Cutting a C₂₂H₁₆ hydrocarbon with four hexagons into fragments: lower bounds in the Hubbard model

The molecule is C₂₂H₁₆, with the SMILES C=C1C(=CC2=CC=CC=C2)C=CC2=C1C1=CC=CC=C1C=C2. Its 22 carbons, numbered in that order, have one π orbital each, and the 25 bonds are 1–2–…–10, 11–12–…–22, 2–14, 3–11, 5–10, 13–22 and 15–20. The Hamiltonian is H = −t Σ hᵢⱼ + U Σ nᵢ↑nᵢ↓, where hᵢⱼ = Σσ (c†ᵢσ cⱼσ + h.c.) hops along a bond. Here t = 1 and U = 4, so energies are in units of t.

We bound E₀, the lowest energy of this finite lattice model with 22 π electrons, using interacting pieces of at most six atoms.

Bounds are rounded outwards (lower ones down, upper ones up), unless marked “about”. Gaps and percentages come from the printed numbers.

From above, the best determinant found, which breaks spin symmetry with |n↑ − n↓| up to 0.88, gives −11.537 and a matrix-product state of bond dimension 300 gives E₀ ≤ −14.076, with a hopping energy of −24.1. For a lower bound, put xᵢ = nᵢ − 1 and qᵢ = xᵢ²/2. Since Σxᵢ = 0, the on-site terms equal 4Σqᵢ. If H is cut into pieces, E₀ is at least the sum of their lowest eigenvalues, each taken over all electron numbers N and spins S (Anderson's bound).

Start with the bonds. Each term is shared equally among those of the 25 pieces that contain it. Like pieces share a row.

piece | how many | N, S | energy ≥
−h₁₂ + 4q₁ + (4/3)q₂ | 1 | 2, 0 | −1.0704
−h₂₃ + (4/3)(q₂ + q₃) | 5 | 2, 0 | −1.4416
−h₃₄ + (4/3)q₃ + 2q₄ | 10 | 2, 0 | −1.3334
−h₆₇ + 2(q₆ + q₇) | 9 | 2, 0 | −1.2361

So E₀ ≥ −1.0704 − 5×1.4416 − 10×1.3334 − 9×1.2361 = −32.7373. The pieces' ground states disagree: ⟨q₂⟩ is 0.111 in {1, 2} but 0.171 in {2, 14} (the symmetry-averaged trial state has 0.123). Moving a little of a term to the piece where it contributes the higher energy raises the sum.

The next table tunes the shares, then adds a free-electron piece that spans the whole graph (its minimum is −Σ|one-electron levels|), and then lets overlapping pieces trade terms Sᵢ·Sⱼ, xᵢxⱼ and longer hops that cancel in the sum. A piece that lies inside a larger one is dropped. A linking piece is a bond that those rings miss, with its neighbours if that makes at most six.

pieces | how many | atoms in each | equal | tuned | free piece | trades | gap/hopping energy | seconds
bonds | 25 | 2 | −32.74 | −32.63 | −24.83 | −24.83 | 45% | 1.5
stars (an atom and its neighbours) | 21 | 3–4 | −19.56 | −17.06 | −17.06 | −16.92 | 12% | 2.8
connected triples | 35 | 3 | −21.55 | −19.60 | −19.16 | −19.12 | 21% | 5.6
hexagons with linking pieces | 7 | 4–6 | −17.80 | −16.65 | −16.55 | −16.32 | 9.3% | 8.8
connected sets of four | 56 | 4 | −21.29 | −16.62 | −16.62 | −16.03 | 8.1% | 35
bonds with all their neighbours | 24 | 4–6 | −19.14 | −16.17 | −16.17 | −15.58 | 6.2% | 41

For the bonds with all their neighbours, the three steps remove 59%, 0% and 12% of the equal shares' gap. The connected sets of four end above the hexagons with linking pieces, although the latter have up to six atoms. Without the free piece, the tuned bonds do worse than simply dropping U, which gives about −30.02.

Here is a whole certificate on the hexagons with linking pieces, with the shares from the column “free piece” rounded. A piece's slack is its mean in the trial state less its bound.

piece | copies | N, S | energy ≥ | slack
−h₁₂ − 0.5h₂₃ − 0.7h₂,₁₄ + 4q₁ + 3.9q₂ − 0.1q₃ + 0.6q₁₄ | 1 | 4, 1 | −1.353 | 0.155
−0.5h₂₃ − 0.8h₃₄ − 0.7h₃,₁₁ − 0.1h₄₅ + 0.1q₂ + 4.4q₃ + 1.9q₄ − 0.1q₅ + 0.5q₁₁ | 1 | 4, 1 or 6, 1 | −1.289 | 0.231
−0.1h₂,₁₄ − 0.3(h₃,₁₁ + h₁₃,₁₄) − h₁₁,₁₂ − 0.9h₁₂,₁₃ − 0.1q₃ + 3.5q₁₁ + 4q₁₂ + 1.9q₁₃ + 0.5q₁₄ | 1 | 6, 0 | −1.715 | 0.291
−0.2h₃₄ − 0.9h₄₅ − 0.7(h₅₆ + h₅,₁₀) − 0.2q₃ + 2.1q₄ + 4.7q₅ + 0.5(q₆ + q₁₀) | 1 | 5, 1/2 | −1.578 | 0.248
−0.3(h₅₆ + h₅,₁₀) − (h₆₇ + h₇₈ + h₈₉ + h₉,₁₀) − 0.6q₅ + 3.5(q₆ + q₁₀) + 4(q₇ + q₈ + q₉) | 1 | 5, 1/2 or 7, 1/2 | −2.884 | 0.096
−0.5h₁₃,₁₄ − 0.9(h₁₃,₂₂ + h₂₀,₂₁) − 0.6h₁₄,₁₅ − 0.4h₁₅,₂₀ − h₂₁,₂₂ + 2.1(q₁₃ + q₂₀) + 2.9q₁₄ + 2q₁₅ + 4(q₂₁ + q₂₂) | 1 | 6, 0 | −2.742 | 0.715
−0.8h₁₅,₁₆ − 0.4h₁₅,₂₀ − (h₁₆,₁₇ + h₁₇,₁₈ + h₁₈,₁₉) − 0.9h₁₉,₂₀ + 2q₁₅ + 4(q₁₆ + q₁₇ + q₁₈ + q₁₉) + 1.9q₂₀ | 1 | 6, 0 | −3.224 | 0.360
−0.2(h₂,₁₄ + h₁₃,₁₄ + h₁₅,₁₆ + h₁₅,₂₀) − 0.1(h₁₂,₁₃ + h₁₃,₂₂ + h₁₉,₂₀ + h₂₀,₂₁) − 0.4h₁₄,₁₅ | 1 | free | −1.857 | 0.470

So E₀ ≥ −1.353 − 1.289 − 1.715 − 1.578 − 2.884 − 2.742 − 3.224 − 1.857 = −16.642. The slacks add up to 2.566, which is this certificate's gap, and 28% of that lies in the piece on {13, 14, 15, 20, 21, 22}. The best entry in the table of all the cuts gives −15.58 ≤ E₀ ≤ −14.076.